Two-photon Rabi model: lowest level of a sector

A doublet (σz = ±1, σ₊ = σ₋† = |↑⟩⟨↓|) couples to an untruncated oscillator a. In units of a's quantum,
H = a†a + 0.5σz + 0.4(a² + a†²)(σ₊ + σ₋).
Enclose the lowest energy E among the states that H connects to |0,↓⟩ (no quanta).

Bounds are rounded outwards (lower ones down, upper ones up). Gaps, misses and percentage errors come from the printed numbers.

a²σ₊ annihilates |0,↓⟩, and a†²σ₊ and a†²σ₋ alternately generate |0,↓⟩, |2,↑⟩, |4,↓⟩, |6,↑⟩, |8,↓⟩, …. In this chain d(n) = ⟨n|H|n⟩ and β(n) = ⟨n−1|H|n⟩², counting sites from 0.
|4j,↓⟩: d(2j) = 4j − 0.5, β(2j) = 0.16(4j)(4j−1).
|4j+2,↑⟩: d(2j+1) = (4j+2) + 0.5 = 4j + 2.5, β(2j+1) = 0.16(4j+2)(4j+1).
Thus d = −0.5, 2.5, 3.5, 6.5, 7.5, 10.5, 11.5, 14.5, … and β = 0, 0.32, 1.92, 4.8, 8.96, 14.4, 21.12, 29.12, ….

For any weight q > 0, a link can lower the energy by at most qψ(n)² + (β/q)ψ(n−1)², by a completed square. So H ≥ diag R, with R(n) = d(n) − q(n) − β(n+1)/q(n+1) and q(0) = 0. The weights q(2j) = 0.8(4j) and q(2j+1) = 0.8(4j+2) give
R(2j) = 4j − 0.5 − 0.8(4j) − 0.2(4j+1) = −0.7,
R(2j+1) = 4j + 2.5 − 0.8(4j+2) − 0.2(4j+3) = 0.3.
So R = −0.7, 0.3, −0.7, 0.3, −0.7, … and E ≥ R(0) = −0.7.

Now keep sites 0 to 5 exact. For the tail, q(2j) = 0.64(4j) and q(2j+1) = 0.64(4j+2) give
R(2j) = 4j − 0.5 − 0.64(4j) − 0.25(4j+1) = 0.44j − 0.75,
R(2j+1) = 4j + 2.5 − 0.64(4j+2) − 0.25(4j+3) = 0.44j + 0.47.
Beyond site 5, R(n) ≥ R(6) = 0.57 ≥ x = −0.626, so there the pivots of H − x, eliminated inwards by p(n) = d(n) − x − β(n+1)/p(n+1), are at least q(n). From q(6) = 7.68, rounding down:
p(5): 11.126 − 21.12/7.68 → 8.376
p(4): 8.126 − 14.4/8.376 → 6.4068
p(3): 7.126 − 8.96/6.4068 → 5.7274
p(2): 4.126 − 4.8/5.7274 → 3.2879
p(1): 3.126 − 1.92/3.2879 → 2.542
p(0): 0.126 − 0.32/2.542 → 0.0001
All are positive, so E ≥ −0.626. The state ψ = (200, −44, 19, −7, 3, −1) has Σψ² = 42356 and Σdψ² = −20000 + 4840 + 1263.5 + 318.5 + 67.5 + 10.5 = −13500, and the links subtract 2(8800√0.32 + 836√1.92 + 133√4.8 + 21√8.96 + 3√14.4) ≥ 13004.1, so ⟨H⟩ ≤ (−13500 − 13004.1)/42356 ≤ −0.6257.

The coupling lowers the level by S = d(0) − E ≈ 0.126. Each row is a separate certificate, whose pivots keep more digits than the worked ones.
last site kept | lower (pivots) | upper (chain cut there) | gap/S | time
1 | −0.635 | −0.603 | 0.25 | 3 ms
2 | −0.6300 | −0.6205 | 0.075 | 4 ms
4 | −0.62605 | −0.62555 | 0.0040 | 3 ms
6 | −0.625871 | −0.625842 | 2.3e-4 | 4 ms
8 | −0.6258612 | −0.6258594 | 1.4e-5 | 4 ms
10 | −0.625860625 | −0.625860526 | 7.9e-7 | 4 ms

The bound −0.7 misses by 59% of S, of which 65% is ⟨R⟩ − R(0) and 35% the dropped squares. Uncertified, ⟨a†a⟩ ≈ 0.136 and ⟨σz⟩ ≈ −0.904.

Second-order perturbation theory about site 0 gives −0.5 − 0.32/3 ≈ −0.607, which is too high by 15% of S. Fourth order adds (0.32/3²)(0.32/3 − 1.92/4) ≈ −0.013, and the sum, −0.620, is too high by 4.7% of S. Without the odd links (rotating-wave approximation) the lowest level is the unpaired |0,↓⟩, at −0.5, which is too high by 100% of S.